Entropy of the six-colouring problem on the Lieb lattice

The infinite Lieb lattice has sites A, B and C in each cell (x,y). The bonds are A–B, A–B(−1,0), A–C, A–C(0,−1) and their translates, where a bare letter means cell 0. Each site has one of the colours a, b, c, d, e, f, and δᵢⱼ is 1 for equal colours and 0 otherwise. The Boltzmann weight has a factor (1 − δᵢⱼ) for each bond. Z sums these weights on a box of N sites with free boundaries. Bound p = lim (ln Z)/N, the entropy per site.

Bounds are rounded outwards (lower ones down, upper ones up). Gaps and percentages come from the printed numbers.

Give the states a, b, c, d, e, f independent probabilities (0, 0, 1/2, 0, 1/2, 0) on A; (1/4, 1/4, 0, 1/4, 0, 1/4) on B and C, which breaks no exclusion. No state has an entropy above p, so p ≥ 1.1552.

Order the sites by y, then x, then letter, and write the weight as a product of one factor W per site, which depends on that site and on a few earlier ones, its shield. Summing over the last site turns its W into a number R(shield), and so on backwards, so each site multiplies Z by between min R and max R. Moving a positive factor from some sites in one W to their translates in another leaves p unchanged, and can make R more even. Each site is numbered 0, and its shield 1, 2, … is the first k of its list, but always includes those before the semicolon, with which it interacts.
A: B(−1,0), C(0,−1); C(1,−1), C(−1,0), C(2,−1), C(−2,0), C(3,−1)
B: A; C(1,−1), C(2,−1), C(3,−1), C(−1,0), C(4,−1), C(−2,0)
C: A; C(−1,0), C(−2,0), B, C(1,−1), C(2,−1), C(−3,0)
Shield states are listed up to permuting the colours. States that break an exclusion within the shield cannot occur, and are left out.

With nothing moved, only the sites that interact with site 0 matter.
A: W = (1 − δ₀₁)(1 − δ₀₂), so R(aa) = 5, R(ab) = 4.
B: W = (1 − δ₀₁), and R = 5 always.
C: W = (1 − δ₀₁), and R = 5 always.
Hence 4 × 5 × 5 ≤ e^(3p) ≤ 5 × 5 × 5, and 1.535 ≤ p ≤ 1.610.

At k = 2, move factors from 1,2 of A to 0,2 of B.
A: W = (1 − δ₀₁)(1 − δ₀₂) · (4/5)^δ₁₂, and R = 5×4/5 = 4 always.
B: W = (1 − δ₀₁) · (5/4)^δ₀₂, so R(aa) = 5, R(ab) = 5/4 + 4 = 21/4.
C: W = (1 − δ₀₁), and R = 5 always.
Hence 4 × 5 × 5 ≤ e^(3p) ≤ 4 × 21/4 × 5, and 1.535 ≤ p ≤ 1.552.

At k = 3, move factors from 1,2 of A to 0,2 of B; 1,3 of A to 0,3 of B; 2,3 of A to 2,0 of C and 1,2 of B to 0,3 of A.
A: W = (1 − δ₀₁)(1 − δ₀₂) · (61/76)^δ₁₂ · (136/137)^(δ₁₃ + δ₂₃) · (61/64)^δ₀₃, so R(aaa) = 5×0.79096 = 3.9548, R(aab) = 0.76501 + 4×0.80263 ≈ 3.9755, R(aba) = R(abb) = 4×0.9927 = 3.9708, R(abc) = 0.9531 + 3 = 3.9531.
B: W = (1 − δ₀₁) · (76/61)^δ₀₂ · (137/136)^δ₀₃ · (64/61)^δ₁₂, so R(aaa) = R(aba) = 5×1.04918 = 5.2459, R(aab) = 1.05689 + 4×1.04918 ≈ 5.2536, R(abb) = 1.2551 + 4 = 5.2551, R(abc) = 1.2459 + 1.0074 + 3 = 5.2533.
C: W = (1 − δ₀₁) · (137/136)^δ₀₂, so R(aaa) = R(aab) = 5, R(aba) = R(abb) = R(abc) = 137/136 + 4 = 681/136.
Hence, rounding outwards, 3.9531 × 5.2459 × 5 ≤ e^(3p) ≤ 3.9756 × 5.2551 × 681/136, and 1.5471 ≤ p ≤ 1.5501.

Next, arbitrary moved factors are optimized for each side separately, the lower one by a local search. The upper bound is then the Markov entropy decomposition, which replaces the entropy per site by that of a site given its shield. Gaps are relative to Δ ≈ 1.55, the midpoint of the best bounds.
k | shield states | p ≥ | p ≤ | gap/Δ | time
1 | 4 | 1.535 | 1.610 | 4.8% | 0.1 s
2 | 6 | 1.535 | 1.552 | 1.1% | 0.2 s
3 | 15 | 1.5476 | 1.5489 | 0.084% | 0.3 s
4 | 40 | 1.54814 | 1.54890 | 0.049% | 0.4 s
5 | 141 | 1.548628 | 1.548683 | 0.0035% | 0.8 s
6 | 557 | 1.548648 | 1.548675 | 0.0017% | 7 s
7 | 2,425 | 1.5486666 | 1.5486692 | 0.00017% | 2 s

Adding C(2,−1) for A, C(−1,0) for B and C(1,−1) for C at k = 5 divides the gap by 14, while adding C(−1,0) for A, C(3,−1) for B and B for C at k = 4 removes 42% of it. The Bethe approximation, 1.5486641, lies 0.00016% of Δ below the best lower bound. At k = 6, the upper bound is 1.610 with nothing moved, no better with one-site factors, 1.548868 with pairs, 1.548682 with triples and 1.548675 with four-site factors, as with all factors.